Raising a lower bound with batches of operators: 7 electrons in 6 orbitals of the aminomethyl radical with its H3–C–N–H5 dihedral at 150°

The aminomethyl radical (CH₄N, SMILES [CH2]N), turned about its C–N bond so that the dihedral H3–C–N–H5 is 150° (from 41°). Bond lengths in Å: C–N 1.39; N–H5 1.01. We keep 7 electrons in 6 localized ROHF/def2-SVP orbitals of the doublet, and freeze the other 10. Filled in the mean field: 1 = σ(C–N), 2 = σ(N–H5), 3 = sp(N). Half filled: 4 = p(C). Empty: 5 = σ*(N–H5), 6 = σ*(C–N).

Let a_p and b_p remove an up and a down electron from orbital p, and E_pq = a_p†a_q + b_p†b_q. Then H = Σ h_pq E_pq + ½ Σ (pq|rs) (E_pq E_rs − δ_qr E_ps) is defined by these rounded integrals, with h_pq = h_qp and (pq|rs) = (qp|rs) = (rs|pq). Any others are set to zero. That can drop small repulsion integrals, apart from their mean field, which we add to h. With that and the rounding, this H is only a model of the active space. Energies are in millihartree.
h11 = −4071, h22 = −3805, h33 = −3496, h44 = −2477, h55 = −2717, h66 = −2865, h12 = −193, h13 = −75, h14 = 6, h15 = −57, h16 = 421, h23 = −73, h24 = 57, h25 = −553, h26 = 67, h34 = 77, h35 = −1, h36 = 8, h46 = −92
(11|11) = 783, (11|22) = 476, (11|33) = 541, (11|44) = 459, (11|55) = 455, (11|66) = 692, (22|22) = 763, (22|33) = 534, (22|44) = 292, (22|55) = 676, (22|66) = 457, (33|33) = 677, (33|44) = 314, (33|55) = 505, (33|66) = 513, (44|44) = 552, (44|55) = 277, (44|66) = 479, (55|55) = 663, (55|66) = 438, (66|66) = 674
(12|12) = 22, (13|13) = 44, (14|14) = 25, (15|15) = 20, (16|16) = 164, (23|23) = 41, (25|25) = 165, (26|26) = 21, (35|35) = 28, (36|36) = 28, (46|46) = 30, (56|56) = 20
(11|12) = 19, (11|16) = −50, (11|23) = −13, (11|25) = 119, (11|26) = −30, (11|35) = −23, (11|36) = −20, (11|46) = 20, (22|12) = 28, (22|13) = −13, (22|15) = 29, (22|16) = −114, (22|24) = −44, (22|25) = 54, (22|34) = −30, (22|35) = 23, (22|36) = 24, (22|46) = 17, (33|13) = 33, (33|14) = −13, (33|16) = −129, (33|23) = 31, (33|24) = −18, (33|25) = 135, (33|34) = −42, (33|46) = 18, (33|56) = 23, (44|14) = 21, (44|16) = 86, (44|24) = 22, (44|25) = 33, (44|26) = −20, (44|34) = 26, (44|36) = −16, (44|45) = −17, (55|12) = 17, (55|15) = 21, (55|16) = −114, (55|24) = −38, (55|25) = 21, (55|34) = −28, (55|35) = 20, (55|36) = 16, (55|45) = 15, (55|46) = 16, (66|16) = −22, (66|25) = 118, (66|26) = −23, (66|35) = −16, (66|36) = −16
(12|15) = 17, (12|16) = −12, (12|26) = −16, (12|56) = −16, (13|23) = 15, (13|36) = −25, (14|16) = 12, (14|46) = 23, (15|26) = −13, (15|56) = −18, (16|24) = 16, (16|25) = −56, (16|34) = 25, (23|35) = 25, (25|34) = −12, (25|45) = −15, (26|56) = 17

E₀ is the lowest energy of this finite-basis H for 7 electrons with total spin 1/2. ⟨H⟩ is linear in the moments γ_pq = ⟨E_pq⟩ and Γ(pq|rs) = ⟨E_pq E_rs⟩ − δ_qr γ_ps, the spin-free one- and two-electron reduced density matrices (RDMs). As H is real, we can take the state to be real, with γ_pq = γ_qp and Γ(pq|rs) = Γ(rs|pq) = Γ(qp|sr). Minimizing ⟨H⟩ over all values of the moments that meet a chosen set of necessary conditions is a semidefinite program, and gives a lower bound (the variational 2-RDM method, or bootstrap).

Our operators are the excitations E_pq, the triplet excitations M_pq = √6 b_p†a_q, the singlet pairs S_pq = b_q a_p + b_p a_q, the triplet pairs T_pq = √6 a_q a_p, the hole pairs S† and T†, and c_p = √2 a_p and c†. The square roots only clear fractions. Averaging a state over all directions of its spin leaves γ and Γ unchanged, so we always do so, for trial states too. Then γ and Γ determine the averages of our operators' products.

The N-representability conditions that we impose are:
- Sum rules, two for the number of electrons and one for the total spin: Σ γ_pp = 7, Σ_r Γ(pq|rr) = 6γ_pq and Σ Γ(pq|qp) = −12.
- Box bounds: 0 ≤ γ_pp ≤ 2, 0 ≤ Γ(pp|qq) ≤ 4, and any other γ is within ±1 and Γ within ±2.
- ⟨A†A⟩ ≥ 0 for each single operator A above.
- The square O†O has ⟨O†O⟩ ≥ 0 for every real combination O of the operators in a chosen basis, so that their moment matrix ⟨A†B⟩ is positive semidefinite. It has a block for each type of operator, and the constant 1 counts as type E. Complete blocks give the P (S, T), Q (S†, T†) and G (E, M) conditions.

This H is small enough to diagonalize, so we do that first. To make a trial state, we take the main kets of the exact lowest state, and optimize and round their amplitudes. This trial state, which we don't normalize, gives an upper bound. In its kets, pq creates the singlet pair a_p†b_q† + a_q†b_p†, pp creates a_p†b_p†, and a lone p creates a_p†.
ψ = 200|11 22 33 4⟩ − 17|11 33 55 4⟩ − 15|22 33 66 4⟩ − 5|14 22 33 6⟩ − 4|11 22 44 3⟩ − 3|11 22 55 4⟩ − 3|11 22 66 4⟩ + 3|16 22 44 3⟩ + 3|16 25 33 4⟩ − 2|11 33 55 2⟩ − 2|11 33 66 4⟩ − 2|12 33 56 4⟩ − 2|16 22 33 4⟩ − |11 25 44 3⟩ − |12 33 55 4⟩ − |12 33 66 4⟩ + |16 33 44 2⟩ − |22 33 55 4⟩ + |33 55 66 4⟩
Its energy is U ≈ −14936.380, and its correlation energy, counted from its first ket, is 33. The orbitals hold 1.99, 1.98, 2.00, 1.00, 0.02 and 0.02 electrons, each rounded separately. By the gap we mean U minus the lower bound, and by a gain or loss a rise or fall of the lower bound. We also solve with complete blocks beforehand, and use that bound and E₀ to judge our progress and decide when to stop.

We start from the 99 operators that come nearest to annihilating ψ, and add 8 by a quick search that, after each solve, takes the candidate with the highest estimated gain per operator. That gives this basis:
Block E: all but E11, E22, E33, E41, E42, E43, E51, E53, E54, E62, E63 and E64
Block M: all but M41, M42, M43, M44, M51, M52, M53, M54, M61, M62, M63 and M64
Block S: all but S11, S12, S13, S22, S23, S24, S33 and S34
Block S†: all but S45† and S46†
Block T: all but T12, T13, T14, T23, T24 and T34
Block T†: all but T45†, T46† and T56†
Block c: c5, c6
Block c†: c1†, c2†, c3†
The bound is then −14965.53.

For a large molecule, one solve for each operator is too slow, so here we add batches of up to 5. A candidate is an operator or small group that would give its block a negative eigenvalue at the minimizer, and its square is that of the lowest eigenvector. In each round we shortlist up to 80 candidates, by cheap estimates that use ψ. Choices are made before rounding, and ties or very near ties are broken arbitrarily. Gains, losses and computed bounds follow from the rounded gaps, so a very small gain or loss shows as zero. Moments, matrix entries, weights and other diagnostics are each rounded from unrounded values, so they can disagree in the last digits, or show as zero when small. Numbers are computed in floating point unless they are called proved. Proved bounds are rounded outwards, and the windows between them come from the printed numbers, as do percentages. By the minimizer we mean the optimal moments, taken near their analytic centre if they aren't unique.

If a square averages to −v at the minimizer, forcing it up to zero should raise the bound by about kv²/2, where k is its stiffness. A new operator often gains more than that, since it allows other squares too. One extra solve gives the stiffness of every square: 1/k = gᵀ(∇²Φ)⁻¹g, where g is the gradient of that average with respect to the independent moments, and Φ = −μ Σ log det is the interior-point solver's barrier, summed over the blocks and scalar inequalities, at the central path's point with μ = gap/200.

Candidates can overlap, if they push the minimizer the same way. With C_ij = g_iᵀ(∇²Φ)⁻¹g_j, the overlap of two is C_ij/√(C_ii C_jj), and a batch's joint estimate is the maximum of w·v − wᵀCw/2 over weights w ≥ 0. We fill batches in several ways: by violation per operator, by estimate per operator, by whatever adds most to the joint estimate per operator, and by estimate within each of the two most promising blocks, if that gives a full batch that is new. To offset the factors √6, we divide the violations in blocks M, T and T† by 3 before comparing them. We then solve again for each batch and keep the best. The gains of single candidates and pairs are shown only for comparison, and the pairs are mostly those with the lowest and highest overlaps.

The dual solution is a certificate: it writes ⟨H⟩ as the bound plus nonnegative terms, such as weighted squares. A term's slack is its value in ψ, so the slacks add up to the gap and show where the bound, or ψ, falls short. In a tight certificate, an operator's square can therefore have a large weight only if the operator nearly annihilates ψ. A certificate's split into squares isn't unique, so squares that we quote in different places can come from different splits.

Round 1. The gap is 29.15.
Slack in each block or other part of the certificate, leaving out any that rounds to zero: E 14.3, M 1.8, S 4.8, S† 5.8, T 0.2, T† 2.3.
The off-diagonal moments that lower the minimizer's energy most, relative to ψ, are Γ(16|33) = 0.07 (0.01 in ψ; coefficient −258 in ⟨H⟩, counting every term with this moment), γ34 = −0.08 (0.02 in ψ; coefficient 154 in ⟨H⟩) and Γ(16|22) = 0.07 (0.01 in ψ; coefficient −228 in ⟨H⟩).
The candidates in any of the batches:
add | lowest eigenvector of the enlarged matrix | eigenvalue −v | eigenvector's square in ψ | k | kv²/2 | gain
E11 | 0.6 E66 − 0.4 E55 + 0.3 E11 − 0.6 + … | −0.012 | 0.0089 | 17000 | 1.2 | 3.29
E22 | 0.7 E55 − 0.4 E66 + 0.3 E22 − 0.4 + … | −0.017 | 0.0089 | 13000 | 1.9 | 4.81
E42 | 0.8 E16 + 0.4 E25 + 0.2 E42 − 0.2 E32 + … | −0.038 | 0.040 | 94 | 0.07 | 1.50
E43 | 0.8 E16 − 0.5 E25 + 0.2 E43 − 0.2 + … | −0.060 | 0.047 | 440 | 0.79 | 4.40
E64 | 0.9 E14 + 0.2 E64 + 0.2 E36 + 0.1 E26 + … | −0.043 | 0.038 | 66 | 0.06 | 2.10
M41 | 0.6 M36 + 0.5 M26 + 0.4 M46 − 0.2 M41 + … | −0.14 | 0.13 | 0.55 | 0.01 | 1.07
S11 | 0.9 S66 + 0.3 S44 + 0.2 S46 + 0.1 S11 + … | −0.032 | 0.010 | 27 | 0.01 | 0.81
S12 | 0.8 S46 − 0.5 S56 + 0.2 S45 + 0.1 S12 + … | −0.027 | 0.039 | 1.8 | <0.01 | 0.05
S22 | 0.9 S55 + 0.2 S45 − 0.1 S25 + 0.1 S22 + … | −0.045 | 0.0089 | 1100 | 1.1 | 2.11
S33 | 0.7 S66 + 0.6 S55 + 0.2 S44 + 0.08 S33 + … | −0.022 | 0.043 | 15 | <0.01 | 0.46
S34 | 0.8 S66 + 0.5 S44 − 0.2 S45 + 0.1 S34 + … | −0.016 | 0.042 | 14 | <0.01 | 0.09
S45† | 0.7 S22† − 0.6 S23† + 0.3 S12† + 0.2 S45† + … | −0.052 | 0.053 | 0.90 | <0.01 | 0.54
S46† | 0.6 S14† + 0.5 S13† + 0.4 S12† + 0.3 S46† + … | −0.13 | 0.090 | 0.35 | <0.01 | 4.20
T14 | 0.9 T46 + 0.2 T16 + 0.2 T36 + 0.09 T14 + … | −0.017 | 0.038 | 660 | 0.10 | 0.17
Some pairs of them:
one | other | overlap | gain from both
E42 | E64 | −0.45 | 3.64
M41 | S12 | 0.68 | 1.52
M41 | S46† | 0.97 | 4.62
S22 | S33 | 0.01 | 3.39
The batches:
filled by | candidates | sum of estimates | joint estimate | gain
most violated | S46†; E43; S45†; M41; S22 | 1.90 | 1.9 | 11.07
highest estimates | E22; E11; S22; E43; T14 | 5.09 | 3.7 | 11.66
best joint estimate | E22; E43; E11; S22; T14 | 5.09 | 3.7 | 11.66
block E only | E22; E11; E43; E42; E64 | 4.02 | 3.5 | 16.03
block S only | S22; S11; S33; S34; S12 | 1.11 | 1.1 | 5.79
We keep E11, E22, E42, E43 and E64. The sum E11 + E66 counts the electrons in σ(C–N) and σ*(C–N) together, and that number fluctuates much less than its parts: its variance is 0.0015 in ψ, against 0.025 for E11 alone. The new certificate has E11 in the square of E66 + 0.9 E11 − 0.85 E55 + 0.74 E16 + …, with weight 97, and its cross terms with E11 supply 130 of the coefficient 842 of γ16 in ⟨H⟩.

Round 2. The gap is 13.12.
Slack by part: E 5.1, M 2.5, S 1.7, S† 3.0, T† 0.8.
Off the diagonal, the energy is lowered most by γ16 = −0.006 (0.004 in ψ; coefficient 842 in ⟨H⟩), Γ(16|16) = −0.178 (−0.148 in ψ; coefficient 164 in ⟨H⟩), Γ(25|25) = −0.192 (−0.168 in ψ; coefficient 165 in ⟨H⟩) and Γ(14|46) = −0.12 (−0.04 in ψ; coefficient 46 in ⟨H⟩).
The candidates in any of the batches:
add | eigenvector | −v | in ψ | k | kv²/2 | gain
E41 | 0.7 E46 + 0.5 E16 + 0.3 E31 + 0.2 E41 + … | −0.025 | 0.021 | 84 | 0.03 | 1.84
E51 | 0.8 E26 − 0.5 E15 − 0.2 E34 − 0.05 E51 + … | −0.0047 | 0.0072 | 8200 | 0.09 | 0.24
M41, M44, M52, M61 | 0.9 M16 − 0.4 M25 + 0.2 M14 − 0.1 M31 + … | −0.090 | 0.036 | 210 | 0.85 | 5.05
M44, M52, M61 | 0.8 M16 − 0.5 M25 + 0.2 M14 − 0.1 M61 + … | −0.078 | 0.023 | 310 | 0.94 | 4.55
M53 | 0.9 M35 − 0.3 M36 − 0.2 M32 − 0.04 M53 + … | −0.0038 | 0.0060 | 720 | 0.01 | 0.04
M61 | 0.9 M16 + 0.4 M14 − 0.2 M25 − 0.1 M61 + … | −0.030 | 0.018 | 6.6 | <0.01 | 1.28
M63 | 0.9 M36 + 0.3 M31 − 0.2 M35 − 0.04 M63 + … | −0.0062 | 0.0069 | 280 | 0.01 | 0.11
S11 | 0.8 S66 + 0.4 S46 + 0.3 S44 + 0.1 S11 + … | −0.034 | 0.0082 | 1200 | 0.69 | 1.33
S22 | 0.8 S55 + 0.3 S66 + 0.3 S44 + 0.09 S22 + … | −0.013 | 0.0074 | 510 | 0.04 | 0.11
S24 | 0.9 S46 − 0.2 S66 − 0.2 S26 − 0.05 S24 + … | −0.0011 | 0.019 | 5600 | <0.01 | 0.01
S33 | 0.9 S66 + 0.4 S44 + 0.2 S55 + 0.04 S33 + … | −0.0066 | 0.024 | 1400 | 0.03 | 0.07
S34 | 0.8 S66 + 0.5 S44 + 0.2 S46 − 0.05 S34 + … | −0.0022 | 0.018 | 1400 | <0.01 | 0.02
S46† | 0.7 S11† + 0.5 S14† + 0.2 S13† + 0.2 S46† + … | −0.047 | 0.037 | 2.2 | <0.01 | 1.58
Some pairs of them:
one | other | overlap | gain from both
E41 | S24 | 0.00 | 1.84
M44, M52, M61 | S46† | −0.73 | 5.09
M61 | M63 | 0.80 | 1.35
M61 | S46† | 0.99 | 2.09
The batches:
filled by | candidates | sum of estimates | joint estimate | gain
most violated | S46†; S11; E41; S22; M61 | 0.76 | 0.85 | 3.41
highest estimates | S11; M44, M52, M61; E51 | 1.72 | 1.5 | 5.03
best joint estimate | S11; M41, M44, M52, M61 | 1.54 | 2.0 | 5.31
block M only | M44, M52, M61; M53; M63 | 0.96 | 1.3 | 4.73
block S only | S11; S22; S33; S24; S34 | 0.76 | 0.73 | 2.94
We keep M41, M44, M52, M61 and S11. To see why M16 and M61 go together, note that M16|22 33 66 4⟩ = −M61|11 22 33 4⟩. These kets have amplitudes −15 and 200 in ψ, so they cancel in M16 − 0.075 M61. Its square averages to 0.0026 in ψ, against 0.036 for M16 alone. The new certificate has M61 in the square of M16 − 0.21 M25 − 0.13 M31 − 0.08 M61 + …, with weight 122, and its cross terms with M61 supply 58 of the coefficient 164 of Γ(16|16) in ⟨H⟩.

Round 3. The gap is 7.81.
Slack by part: E 3.0, M 1.9, S 1.1, S† 1.6, T† 0.2.
The candidates in any of the batches:
add | eigenvector | −v | in ψ | k | kv²/2 | gain
E41 | 0.6 E46 + 0.5 E25 − 0.4 E26 + 0.1 E41 + … | −0.010 | 0.0094 | 2600 | 0.13 | 0.35
E51 | 0.9 E15 − 0.2 E25 − 0.2 E36 + 0.04 E51 + … | −0.0024 | 0.0032 | 17000 | 0.05 | 0.17
E53 | 0.8 E35 + 0.3 E16 + 0.2 E26 + 0.04 E53 + … | −0.0033 | 0.0033 | 9900 | 0.05 | 0.13
E54 | 0.6 E25 + 0.6 E16 − 0.3 E26 − 0.1 E54 + … | −0.010 | 0.011 | 2700 | 0.14 | 0.81
E63 | 0.8 E36 − 0.3 E26 − 0.2 E45 + 0.04 E63 + … | −0.0033 | 0.0041 | 8300 | 0.05 | 0.17
M54 | 0.8 M25 − 0.3 M55 + 0.2 M16 + 0.07 M54 + … | −0.013 | 0.015 | 2400 | 0.20 | 0.49
S12 | 0.7 S56 + 0.6 S66 + 0.3 S44 − 0.05 S12 + … | −0.0042 | 0.0053 | 2700 | 0.02 | 0.06
S13 | 0.7 S46 − 0.6 S66 − 0.2 S55 + 0.03 S13 + … | −0.0018 | 0.0092 | 10000 | 0.02 | 0.05
S22 | 0.8 S55 + 0.5 S66 − 0.2 S44 + 0.08 S22 + … | −0.023 | 0.0059 | 720 | 0.19 | 0.42
S22, S24, S33 | 0.8 S55 + 0.5 S66 − 0.1 S44 − 0.1 S46 + … | −0.038 | 0.010 | 930 | 0.67 | 1.49
S33 | 0.8 S66 + 0.5 S55 + 0.1 S45 + 0.05 S33 + … | −0.010 | 0.018 | 2100 | 0.11 | 0.23
S46† | 0.5 S14† − 0.5 S44† − 0.5 S22† + 0.1 S46† + … | −0.013 | 0.013 | 880 | 0.07 | 0.21
Some pairs of them:
one | other | overlap | gain from both
E54 | M54 | 0.44 | 0.87
S12 | S22 | −0.09 | 0.52
S22 | S33 | 0.67 | 0.84
S22, S24, S33 | S46† | 0.11 | 1.61
The batches:
filled by | candidates | sum of estimates | joint estimate | gain
most violated | S22; S46†; E54; S33; E41 | 0.64 | 0.48 | 2.19
highest estimates | S22, S24, S33; M54; E54 | 1.01 | 0.84 | 1.84
best joint estimate | S22, S24, S33; M54; E41 | 1.00 | 1.0 | 1.91
block S only | S22, S24, S33; S12; S13 | 0.71 | 0.69 | 1.65
block E only | E54; E41; E53; E51; E63 | 0.42 | 0.36 | 1.67
We keep E41, E54, S22, S33 and S46†.

Round 4. The gap is 5.62.
Terms with most slack, taking at most one from each block: the square of E11 + 0.95 E16 + 0.94 E66 − 1.51 + … with weight 97 has 0.7; the square of M16 − 0.48 M66 + 0.4 M55 + 0.33 M22 + … with weight 79 has 0.7.
Off the diagonal, the energy is lowered most by γ16 = −0.001 (0.004 in ψ; coefficient 842 in ⟨H⟩), Γ(25|33) = −0.010 (0.001 in ψ; coefficient 270 in ⟨H⟩) and Γ(14|46) = −0.09 (−0.04 in ψ; coefficient 46 in ⟨H⟩).
The candidates in any of the batches:
add | eigenvector | −v | in ψ | k | kv²/2 | gain
E62 | 0.6 E16 − 0.5 E26 + 0.4 E36 − 0.03 E62 + … | −0.0012 | 0.0023 | 62000 | 0.04 | 0.20
E63 | 0.8 E36 − 0.3 E14 − 0.3 E16 + 0.04 E63 + … | −0.0032 | 0.0036 | 19000 | 0.10 | 0.20
M43 | 0.8 M33 − 0.4 M31 − 0.3 M32 + 0.03 M43 + … | −0.0023 | 0.0026 | 2800 | 0.01 | 0.05
M51 | 0.7 M25 + 0.3 M26 + 0.3 M31 + 0.03 M51 + … | −0.0023 | 0.0037 | 7700 | 0.02 | 0.06
M54 | 0.9 M25 − 0.1 M33 + 0.1 M34 + 0.023 M54 + … | −0.0013 | 0.0019 | 14000 | 0.01 | 0.04
M62 | 0.7 M16 + 0.4 M36 + 0.3 M15 + 0.03 M62 + … | −0.0033 | 0.0049 | 6900 | 0.04 | 0.13
M63 | 0.9 M36 − 0.3 M16 − 0.2 M35 − 0.04 M63 + … | −0.0074 | 0.0050 | 3400 | 0.09 | 0.19
S12 | 0.6 S66 + 0.6 S55 + 0.4 S56 − 0.05 S12 + … | −0.0033 | 0.0049 | 8100 | 0.04 | 0.10
S23 | 0.7 S55 + 0.6 S66 + 0.2 S25 − 0.03 S23 + … | −0.0015 | 0.0058 | 22000 | 0.02 | 0.06
S24 | 0.9 S55 + 0.4 S46 − 0.2 S45 − 0.05 S24 + … | −0.0022 | 0.0049 | 14000 | 0.03 | 0.08
Some pairs of them:
one | other | overlap | gain from both
E63 | M63 | 0.40 | 0.28
M51 | M63 | 0.00 | 0.24
M54 | S24 | 0.34 | 0.10
M63 | S12 | −0.07 | 0.29
The batches:
filled by | candidates | sum of estimates | joint estimate | gain
most violated | S12; E63; M63; S24; S23 | 0.28 | 0.24 | 0.55
highest estimates | E63; M63; E62; S12; M62 | 0.31 | 0.21 | 0.61
best joint estimate | E63; S12; M63; S24; E62 | 0.30 | 0.26 | 0.68
block M only | M63; M62; M51; M54; M43 | 0.17 | 0.13 | 0.48
We keep E62, E63, M63, S12 and S24.

With 20 operators added, the bound is −14941.32 and the gap is 4.94. We stop here, because little is left to gain in this way.

Gains from completing one block: E → 0.18; M → 0.19; S → 0.11; S† → 0.02; T → 0.00; T† → 0.02.
Completing every block, which gives all of P, Q and G, would leave a gap of 4.54. Adding the T1 and T2 conditions as well, ⟨O†O + OO†⟩ ≥ 0 for every cubic O, would leave 0.905.

The sum-of-squares certificate for the conditions that we chose, rounded to rational numbers and verified in exact arithmetic, proves E₀ ≥ −14941.33. These are some of its main squares:
weight | operator | slack
494 | E16 + 0.3 E44 − 0.14 E25 − 0.38 + … | 0.39
432 | E25 − 0.12 E44 + 0.09 E52 + 0.12 + … | 0.22
145 | M16 − 0.13 M25 − 0.08 M61 − 0.07 M66 + … | 0.50
115 | E11 + 0.99 E66 − 0.65 E55 − 0.81 + … | 0.42
88 | S55 + 0.2 S66 + 0.09 S22 − 0.08 S16 + … | 0.19
75 | S22† + 0.23 S11† + 0.23 S33† + 0.14 S12† + … | 0.07
Since E16 puts an electron into the nearly full σ(C–N), it nearly annihilates ψ, and its square averages to only 0.015 there.
Note that E25|11 33 55 4⟩ = E52|11 22 33 4⟩. These kets have amplitudes −17 and 200 in ψ, so they cancel in E25 + 0.085 E52. Its square averages to 0.0034 in ψ, against 0.018 for E25 alone.
Since M16 puts an electron into the nearly full σ(C–N), it nearly annihilates ψ, and its square averages to only 0.036 there.

With the trial state, we have proved −14941.33 ≤ E₀ ≤ −14936.38, a window of 4.95, or 15% of ψ's correlation energy. Our earlier diagonalization gave E₀ ≈ −14937.00, so the lower bound is off by 4.33 and the upper by 0.62.